The third gap of the optical superlattice 3 cos 4x + 3 cos 6x + 4 cos 10x

An atom on the infinite line has H = −d²/dx² + V with V = 3 cos 4x + 3 cos 6x + 4 cos 10x, of period π, in recoil units. Bound the gap between bands 3 and 4.

Bounds are rounded outwards (lower ones down, upper ones up). Percentages, and bounds on the gap for this V, come from the printed numbers.

V is even, so by Floquet theory gap n lies between the levels aₙ and bₙ that grow out of cos nx and sin nx. Here they are a₃ and b₃, of antiperiod π. Subdividing the period proves V ≥ v = −4.97, against −10 from the amplitudes alone.

a₃ is the second level among cos x, cos 3x, cos 5x, …, where
V cos x = 1.5 cos 3x + 3 cos 5x + 1.5 cos 7x + 2 cos 9x + 2 cos 11x
V cos 3x = 1.5 cos x + 1.5 cos 3x + 3.5 cos 7x + 1.5 cos 9x + 2 cos 13x
V cos 5x = 3 cos x + 2 cos 5x + 1.5 cos 9x + 1.5 cos 11x + 2 cos 15x
V cos 7x = 1.5 cos x + 3.5 cos 3x + 1.5 cos 11x + 1.5 cos 13x + 2 cos 17x
Twice the mean of f(H − E)g, for f and g up to cos 7x, is the matrix

  [1 − E, 1.5, 3, 1.5]
  [1.5, 10.5 − E, 0, 3.5]
  [3, 0, 27 − E, 0]
  [1.5, 3.5, 0, 49 − E]

At E = 10.37 its pivots in Gaussian elimination (exact in sign) are −9.37, 0.370, 17.0 and −0.0506. As two are negative, min–max gives a₃ < 10.37. On the omitted waves H − E ≥ q² + v − E, where q ≥ 9 is the wave number. So the Schur complement is at least the matrix minus Σ uuᵀ/(q² + v − E), with u each wave's column of couplings. For the lower bound take E = 10.3:

omitted | u | denominator
cos 9x | (2, 1.5, 1.5, 0) | 81 − 4.97 − 10.3 = 65.73
cos 11x | (2, 0, 1.5, 1.5) | 121 − 4.97 − 10.3 = 105.73
cos 13x | (0, 2, 0, 1.5) | 169 − 4.97 − 10.3 = 153.73
cos 15x | (0, 0, 2, 0) | 225 − 4.97 − 10.3 = 209.73
cos 17x | (0, 0, 0, 2) | 289 − 4.97 − 10.3 = 273.73

The entries that change are
(1, 1): −9.3 − 4/65.73 − 4/105.73 ≈ −9.39869
(1, 2): 1.5 − 3/65.73 ≈ 1.45436
(1, 3): 3 − 3/65.73 − 3/105.73 ≈ 2.92598
(1, 4): 1.5 − 3/105.73 ≈ 1.47163
(2, 2): 0.2 − 2.25/65.73 − 4/153.73 ≈ 0.13975
(2, 3): 0 − 2.25/65.73 ≈ −0.03423
(2, 4): 3.5 − 3/153.73 ≈ 3.48049
(3, 3): 16.7 − 2.25/65.73 − 2.25/105.73 − 4/209.73 ≈ 16.62542
(3, 4): 0 − 2.25/105.73 ≈ −0.02128
(4, 4): 38.7 − 2.25/105.73 − 2.25/153.73 − 4/273.73 ≈ 38.64947

The pivots become −9.40, 0.365, 17.1 and 0.331. As only one is negative, a₃ ≥ 10.3.

b₃ is the second level among sin x, sin 3x, sin 5x, …, where
V sin x = −1.5 sin 3x + 1.5 sin 7x − 2 sin 9x + 2 sin 11x
V sin 3x = −1.5 sin x − 1.5 sin 3x − 0.5 sin 7x + 1.5 sin 9x + 2 sin 13x
V sin 5x = −2 sin 5x + 1.5 sin 9x + 1.5 sin 11x + 2 sin 15x
V sin 7x = 1.5 sin x − 0.5 sin 3x + 1.5 sin 11x + 1.5 sin 13x + 2 sin 17x
Up to sin 7x the matrix is

  [1 − E, −1.5, 0, 1.5]
  [−1.5, 7.5 − E, 0, −0.5]
  [0, 0, 23 − E, 0]
  [1.5, −0.5, 0, 49 − E]

At E = 7.82 its pivots are −6.82, 0.00991, 15.2 and −28.0. As two are negative, b₃ < 7.82. For the lower bound take E = 7.73:

omitted | u | denominator
sin 9x | (−2, 1.5, 1.5, 0) | 81 − 4.97 − 7.73 = 68.3
sin 11x | (2, 0, 1.5, 1.5) | 121 − 4.97 − 7.73 = 108.3
sin 13x | (0, 2, 0, 1.5) | 169 − 4.97 − 7.73 = 156.3
sin 15x | (0, 0, 2, 0) | 225 − 4.97 − 7.73 = 212.3
sin 17x | (0, 0, 0, 2) | 289 − 4.97 − 7.73 = 276.3

The entries that change are
(1, 1): −6.73 − 4/68.3 − 4/108.3 ≈ −6.82550
(1, 2): −1.5 + 3/68.3 ≈ −1.45608
(1, 3): 0 + 3/68.3 − 3/108.3 ≈ 0.01622
(1, 4): 1.5 − 3/108.3 ≈ 1.47230
(2, 2): −0.23 − 2.25/68.3 − 4/156.3 ≈ −0.28853
(2, 3): 0 − 2.25/68.3 ≈ −0.03294
(2, 4): −0.5 − 3/156.3 ≈ −0.51919
(3, 3): 15.27 − 2.25/68.3 − 2.25/108.3 − 4/212.3 ≈ 15.19744
(3, 4): 0 − 2.25/108.3 ≈ −0.02078
(4, 4): 41.27 − 2.25/108.3 − 2.25/156.3 − 4/276.3 ≈ 41.22035

The pivots become −6.83, 0.0221, 15.1 and 9.98. As only one is negative, b₃ ≥ 7.73.

So 2.48 ≤ a₃ − b₃ ≤ 2.64. With other numbers of waves in each sector:

waves | b₃ | a₃ | uncertainty/gap | time
2 | [7.733, 7.830] | [10.24, 10.74] | 23% | 3 ms
3 | [7.733, 7.830] | [10.24, 10.72] | 22% | 3 ms
4 | [7.735, 7.814] | [10.302, 10.370] | 5.7% | 3 ms
5 | [7.739, 7.766] | [10.306, 10.329] | 1.9% | 6 ms
6 | [7.739, 7.764] | [10.306, 10.329] | 1.9% | 3 ms
7 | [7.740319, 7.740341] | [10.30752, 10.30772] | 0.0086% | 5 ms
8 | [7.740319, 7.740338] | [10.30752, 10.30769] | 0.0074% | 2 ms
9 | [7.740319, 7.740335] | [10.307523, 10.307537] | 0.0012% | 2 ms
10 | [7.7403200, 7.7403213] | [10.30752398, 10.30752487] | 8.5×10⁻⁵% | 2 ms

The gap therefore lies in [2.56720268, 2.56720487].

Perturbatively, a₃ − b₃ is about twice the amplitude for scattering from wave number −3 to 3. Keeping only forward steps:
−3 → 3: 1.5
Twice that is about 3.00, which is 1.17 times the true value.

Changing one amplitude:

amplitude of cos 10x | a₃ − b₃
−4 | [3.10, 3.11]
0 | [2.84, 2.85]
2 | [2.70, 2.71]
4 | [2.56, 2.57]
8 | [2.28, 2.29]
12 | [2.01, 2.02]